Moment bounds for a linear bridge between two t₂g² ions

The cluster has eight orbitals and eight electrons, with model parameters in eV:
- ion A: orbitals xz, yz and xy at ε = −8, with xz raised by 0.5; U = 8, J = 1
- ligand L: orbitals x and y at ε = 0; no interaction
- ion B: orbitals xz, yz and xy at ε = −8, with xz raised by 0.5; U = 8, J = 1
Each atom has Σ εᵢnᵢ + U Σ nᵢ↑nᵢ↓, plus Kanamori's (U − 5J/2)nᵢnⱼ − 2J Sᵢ·Sⱼ + J(c†ᵢ↑c†ᵢ↓cⱼ↓cⱼ↑ + h.c.) for each pair of its orbitals. The hopping −t Σσ (c†ᵢσ cⱼσ + h.c.) has t = 0.6 for A(xz)–L(x), A(yz)–L(y), B(xz)–L(x) and B(yz)–L(y).

E(S) is this finite model's lowest energy with total spin S, measured from −22 eV, the rounded minimum without hopping. Do high-degree operators on single atoms or bilinears between atoms give the better lower bound?

Bounds are rounded outwards (lower ones down, upper ones up, after a tiny safety margin that can shift even round values). Gaps and percentages come from the printed numbers, and those marked ≤ are rounded up.

Writing n(s) for n electrons with spin s, the interacting atoms have these lowest energies at and near their fillings:
- A and B: 1(1/2) at −8; 2(0) at −9; 2(1) at −11; 3(1/2) at −5.618; 3(3/2) at −8.5

Without hopping, a lowest state has 2(1) on A, 4(0) on L and 2(1) on B, at −11 − 11. With it, numerical eigenvectors give E(0) ≤ −0.5495, E(1) ≤ −0.5476, E(2) ≤ −0.5438, E(3) ≤ 2.1289 and E(4) ≤ 5.0001. For certified lower bounds we minimize ⟨H⟩ over symmetric moments that make ⟨X†Y⟩ positive semidefinite for X and Y in one list for the whole cluster, in a state annihilated by Σnᵢ − 8, by the total Sᶻ − S and S⁺, and by operators that lead to an impossible sector. The list always has 1, c, c† and the bilinears within each atom.

One route adds the bilinears between atoms, which gives the D, Q and G conditions. The other makes each interacting atom's density matrix positive, and adds the spin-½ parts of its cubic operators c†cc and quintic ones c†c†ccc, with adjoints, in which just one orbital, a hopping one, appears an odd number of times. For example, with A's orbitals numbered in order, the commutator of c₁↑ with that atom's energy is −7.5c₁↑ + 8n₁↓c₁↑ + 5n₂↑c₁↑ + 6n₂↓c₁↑ − S⁻₂c₁↓ + c†₁↓c₂↓c₂↑ + 5n₃↑c₁↑ + 6n₃↓c₁↑ − S⁻₃c₁↓ + c†₁↓c₃↓c₃↑. Spin dressing adds Sᶻc↑ + S⁻c↓, with an ion's spin and another atom's hopping electron.

constraints | moments for each S | seconds | E(0) ≥ | E(1) ≥ | E(2) ≥ | gap/|E(0)|
atomic density matrices | 103, 208, 208 | 0.4 | −1.044 | −0.951 | −0.765 | 90%
those + cubic | 187, 376, 376 | 0.7 | −0.6472 | −0.6342 | −0.5477 | 18%
those + cubic + quintic | 909, 1820, 1820 | 12 | −0.6392 | −0.6225 | −0.5465 | 16%
DQG | 158, 366, 366 | 0.9 | −0.5765 | −0.5774 | −0.5552 | 4.9%
DQG + atomic density matrices | 187, 426, 426 | 1.0 | −0.5599 | −0.5621 | −0.5486 | 1.9%
both routes | 965, 1982, 1982 | 15 | −0.5531 | −0.5514 | −0.5443 | 0.66%
both + spin dressing | 1126, 2345, 2345 | 25 | −0.5524 | −0.5506 | −0.5442 | 0.53%

For the singlet, which hopping takes down to −0.550 eV, the atomic route leaves 3.3 times the gap that DQG does. The trial states put the triplet 1.9 meV above the singlet, but the best bracket on E(1) is 3 meV wide, so the table doesn't prove that order. These are some uncertified optimal moments for S = 0, each rounded on its own, where a hop is Σσ (c†c + h.c.).

mean of | first row | with cubic | DQG | last row | trial state, symmetrized
electrons in A(xz) | 0.173 | 0.085 | 0.082 | 0.066 | 0.064
electrons in A(yz) | 1.000 | 1.008 | 1.007 | 1.009 | 1.010
electrons in A(xy) | 1.000 | 1.000 | 0.999 | 1.000 | 1.000
electrons in L(x) | 1.827 | 1.873 | 1.851 | 1.872 | 1.874
electrons in L(y) | 1.827 | 1.941 | 1.972 | 1.979 | 1.980
spin squared on A | 2.302 | 2.109 | 2.099 | 2.080 | 2.078
hop A(xz)–L(x) | 0.794 | 0.671 | 0.688 | 0.660 | 0.656
hop A(yz)–L(y) | 0.794 | 0.352 | 0.223 | 0.204 | 0.199
spin product of A and B | −2.242 | −2.075 | −2.034 | −2.026 | −2.026

Scaling every hopping changes the comparison as follows.

S | factor | E(S) ≤ | with cubic | gap | DQG | gap
0 | 0.25 | −0.03692 | −0.0429 | 16% | −0.03790 | 2.7%
0 | 0.5 | −0.1453 | −0.1691 | 16% | −0.1502 | 3.4%
0 | 2 | −1.8995 | −2.552 | 34% | −2.025 | 6.6%
0 | 4 | −5.8931 | −7.781 | 32% | −6.245 | 6.0%
1 | 0.25 | −0.0369 | −0.0416 | 13% | −0.0382 | 3.5%
1 | 0.5 | −0.1451 | −0.1645 | 13% | −0.1511 | 4.1%
1 | 2 | −1.8819 | −2.509 | 33% | −2.028 | 7.8%
1 | 4 | −6.0917 | −7.735 | 27% | −6.497 | 6.7%
2 | 0.25 | −0.036895 | −0.036912 | ≤0.05% | −0.03742 | 1.4%
2 | 0.5 | −0.14485 | −0.14511 | 0.18% | −0.1473 | 1.7%
2 | 2 | −1.8455 | −2.074 | 12% | −1.9106 | 3.5%
2 | 4 | −6.6607 | −6.989 | 4.9% | −6.7289 | 1.0%